Random pinning in a harmonic hexagonal diamond lattice: the zero-point energy

Atoms of mass 1 on the infinite hexagonal diamond lattice (puckered honeycomb layers, joined by axial bonds) have one displacement x each. A site has 3 layer bonds and 1 axial bond. A bond costs ½K(x_i − x_j)², with K = 1 (layer) and 1 (axial), and each site has a tether x². Independently, with probability 1/4, each tether has its stiffness multiplied by 9.
Bound the quantum ground-state energy per atom, e, with ħ = 1.

Bounds and ranges, including those in percent, are rounded outwards (lower ends down, upper ends up). Gaps and other percentages come from the printed bounds.

Let ξ = 1 or 9 be the factor on a tether's stiffness, so that ξ_k = ⟨ξᵏ⟩ = 3, 21, 183, 1641. With D the force-constant matrix in mass-weighted coordinates, e = ½ tr √D per atom. This is 1.206529 to 1.206530 if every ξ = 1, and 2.342774 to 2.342775 if every ξ = 9. It is jointly concave in the ξ's and, as a trace norm, jointly convex in their square roots. By Jensen's inequality, the uniform crystal with ξ = 3 gives e ≤ 1.574, and that with ξ = 9/4 = ⟨√ξ⟩² gives e ≥ 1.447. Raising one ξ lowers D^(−1/2), and with it the slope of e in any other, so e is also concave in the probability. Two pure domains thus give e ≥ 3/4 × 1.206529 + 1/4 × 2.342774 ≥ 1.490.

At most μ₀ = 1 mode per atom can have ω > 0. The moments μ_k = tr Dᵏ per atom are sums over closed walks on the atoms. Staying has the weight (4 + 2ξ)/m, and stepping along a bond −K/m. Using one tether j times brings a factor ξ_j:
μ₁ = 4 + 2ξ₁ = 10
μ₂ = 20 + 16ξ₁ + 4ξ₂ = 152
μ₃ = 112 + 120ξ₁ + 48ξ₂ + 8ξ₃ = 2944
μ₄ = 668 + 896ξ₁ + 448ξ₂ + 32ξ₁² + 128ξ₃ + 16ξ₄ = 62732

Now 2e sums ω over the modes, and μ_k sums ω²ᵏ. By Hölder's inequality, e ≤ ½√(μ₀μ₁) ≤ 1.5812 and e ≥ ½√(μ₁³/μ₂) ≥ 1.2824. Polynomials that are nonnegative for ω ≥ 0 and have no odd power beyond ω, summed over the modes, do better:
(ω − 2)²(ω − 5)²(ω² + 14ω + 59) = ω⁶ − 68ω⁴ + 2211ω² − 6860ω + 5900 ≥ 0, so 13720e ≤ 5900μ₀ + 2211μ₁ − 68μ₂ + μ₃, or e ≤ 1.5028.
ω(ω − 3)²(ω − 5)²(79ω³ + 1264ω² + 7201ω + 15360) = 79ω⁸ − 5597ω⁶ + 145549ω⁴ − 2066175ω² + 3456000ω ≥ 0, so 6912000e ≥ 2066175μ₁ − 145549μ₂ + 5597μ₃ − 79μ₄, or e ≥ 1.4554.

Such polynomials with n double roots need the moments up to μ_2n, and the best roots are Gauss nodes. The moments are exact, from an expansion in the fluctuations of ξ with the listed number of terms.
n | μ_2n/μ_(2n−1) | terms | e ≥ | e ≤ | gap/upper bound | seconds from n − 1 to n
2 | 21.3 | 26 | 1.4771 | 1.4958 | 1.3% | 0.002
3 | 22.3 | 95 | 1.4876 | 1.4927 | 0.34% | 0.003
4 | 22.5 | 325 | 1.49172 | 1.49229 | 0.038% | 0.003
5 | 22.6 | 1089 | 1.492074 | 1.492238 | 0.011% | 0.006
6 | 22.6 | 3597 | 1.492203 | 1.492232 | 0.0019% | 0.02
7 | 22.7 | 11773 | 1.492223 | 1.492230 | 0.00047% | 0.04
In all, 1.492223 ≤ e ≤ 1.492230.

The random mixture lies 0.109% to 0.111% above two pure domains. At other probabilities, with n = 10:
probability | μ₁ | μ₂ | e ≥ | e ≤ | excess over domains
0.1 | 7.6 | 84.8 | 1.320949 | 1.320950 | 0.060% to 0.061%
0.5 | 14 | 264 | 1.776796 | 1.776797 | 0.120% to 0.121%
0.75 | 18 | 376 | 2.060294 | 2.060295 | 0.076% to 0.077%
0.9 | 20.4 | 443.2 | 2.229901 | 2.229902 | 0.033% to 0.034%